18 bosons on Haldane's sphere at 2l = 10 with Coulomb repulsion

N = 18 bosons share the 11 orbitals of one Landau level on a sphere, a finite shell with l = 5. That is the value 2l = (2/3) N − 2 of the Read–Rezayi ν = 3/2 state. With n_m the number of pairs of angular momentum 2l − m (m even), and Haldane's pseudopotentials V_m as coefficients,
H = 0.9674 n₀ + 0.3812 n₂ + 0.2936 n₄ + 0.2576 n₆ + 0.2406 n₈ + 0.2343 n₁₀.
These are the rounded values for 1/r (in units of e²/εℓ) in the n = 0 Landau level, with r the chord in magnetic lengths ℓ and radius √5. There is no neutralizing background. Bound the ground-state energy E.

Bounds are rounded outwards (lower ones down, upper ones up), and the certificate's constant down. Gaps come from the printed numbers.

The 6 numbers n_m ≥ 0 sum to 153. Spread evenly over the pair states they give 79.67, the mean energy of all 1.3×10⁷ states. The occupations 30009000060 of the L_z orbitals give E ≤ 67.77. An unrestricted condensate (60 ms) gives E ≤ 69.57. The best vector in 246,448 occupation states (14 s) gives E ≤ 63.78. Gaps to the best upper bound are given as shares of the 15.89 gained below that mean.

Minimizing ⟨H⟩ over mean n_m, under conditions that every state obeys, bounds E from below. The rank-k density multipole has the square G_k = 18 + 2 Σ R_k(m) n_m ≥ 0, where the 6j symbol in R_k(m) = 11(−1)^m{5 5 10−m; 5 5 k} makes it a polynomial in x = (10 − m)(11 − m)/60 − 1: R₁ = x, R₂ = (60 x² + x − 20)/39.
With G₁ alone, the minimum 51.38 has n₂ = 73.8 and n₄ = 79.2, where R₁ ≈ 0.200, −0.300 and G₁ = 0. Dually, with rounded multipliers, every V_m ≥ 0.3461 + 0.1752 R₁, and Σ R_k n_m ≥ −9, so E ≥ 153·0.3461 − 9·0.1752 ≥ 51.37.
With G₁ and G₂ alone, the minimum 56.76 has n₀ ≈ 6.46, n₂ ≈ 110.13 and n₁₀ = 801/22, where R₂ ≈ 0.577, −0.446, 1.000 and G₁ = G₂ = 0. Dually, again with rounded multipliers, every V_m ≥ 0.4150 + 0.4656 R₁ + 0.2848 R₂, so E ≥ 153·0.4150 − 9·0.7504 ≥ 56.74.
With G₁, …, G₃ alone, the minimum 62.44 has n₀ ≈ 19.40, n₂ ≈ 76.10, n₆ ≈ 48.66 and n₈ ≈ 8.83, where R₃ ≈ 0.330, −0.338, 0.295, −0.451 and G₁ = G₂ = G₃ = 0.
Each row gives the bound, and the multipole that its minimum violates most, both from unrounded n_m.
conditions | E ≥ | gap | worst multipole | time
G_k, k ≤ 1 | 51.38 | 78% | G₂ = −108 | <1 ms
G_k, k ≤ 2 | 56.76 | 44% | G₃ = −125 | <1 ms
G_k, k ≤ 3 | 62.44 | 8.4% | all ≥ 0 | <1 ms
Onsager's choice, subtracting the potential's own multipole expansion, gives 60.47 (gap 21%).

A rounded certificate for the full linear program subtracts
0.198 G₁ + 0.132 G₂ + 0.048 G₃
from H, leaving the constant −6.80400 and pair energies ≥ 0.45227. So E ≥ 153·0.45227 − 6.80400 ≥ 62.39. The best trial state's excess of 1.39 over that sits, by unrounded values, in n₄ (37%), G₃ (35%) and G₂ (24%), with the other 4% in smaller terms. The unrounded certificate, which isn't printed, proves the stronger 62.44.

In all, 62.44 ≤ E ≤ 63.78, with the lower bound from the unrounded certificate.

The mean n_m at each optimum, and the structure factor from all the unrounded n_m (uncertified):
m | x | spread evenly | linear program | best trial
0 | 0.83 | 48.68 | 19.40 | 22.59
2 | 0.20 | 39.41 | 76.10 | 63.40
4 | −0.30 | 30.14 | 0 | 20.88
6 | −0.67 | 20.86 | 48.66 | 31.76
8 | −0.90 | 11.59 | 8.83 | 13.08
10 | −1.00 | 2.32 | 0 | 1.30
G_k/18 for k = 1, …, 10, linear program: 0, 0, 0, 0.31, 6.23, 4.44, 0.68, 1.80, 3.68, 2.40.
Best trial: 0.00, 0.14, 0.56, 1.58, 4.21, 3.40, 2.17, 2.18, 3.00, 2.57.

Adding ⟨H⟩ ≤ 63.78 and extremizing each quantity proves that every ground state has 19.40 ≤ ⟨n₀⟩ ≤ 23.05, 54.12 ≤ ⟨n₂⟩ ≤ 76.84, ⟨G₅⟩ ≤ 112.08 and G₁ ≤ 6.76. As L(L + 1) = 30 G₁, its angular momentum is L ≤ 13, out of a possible 90.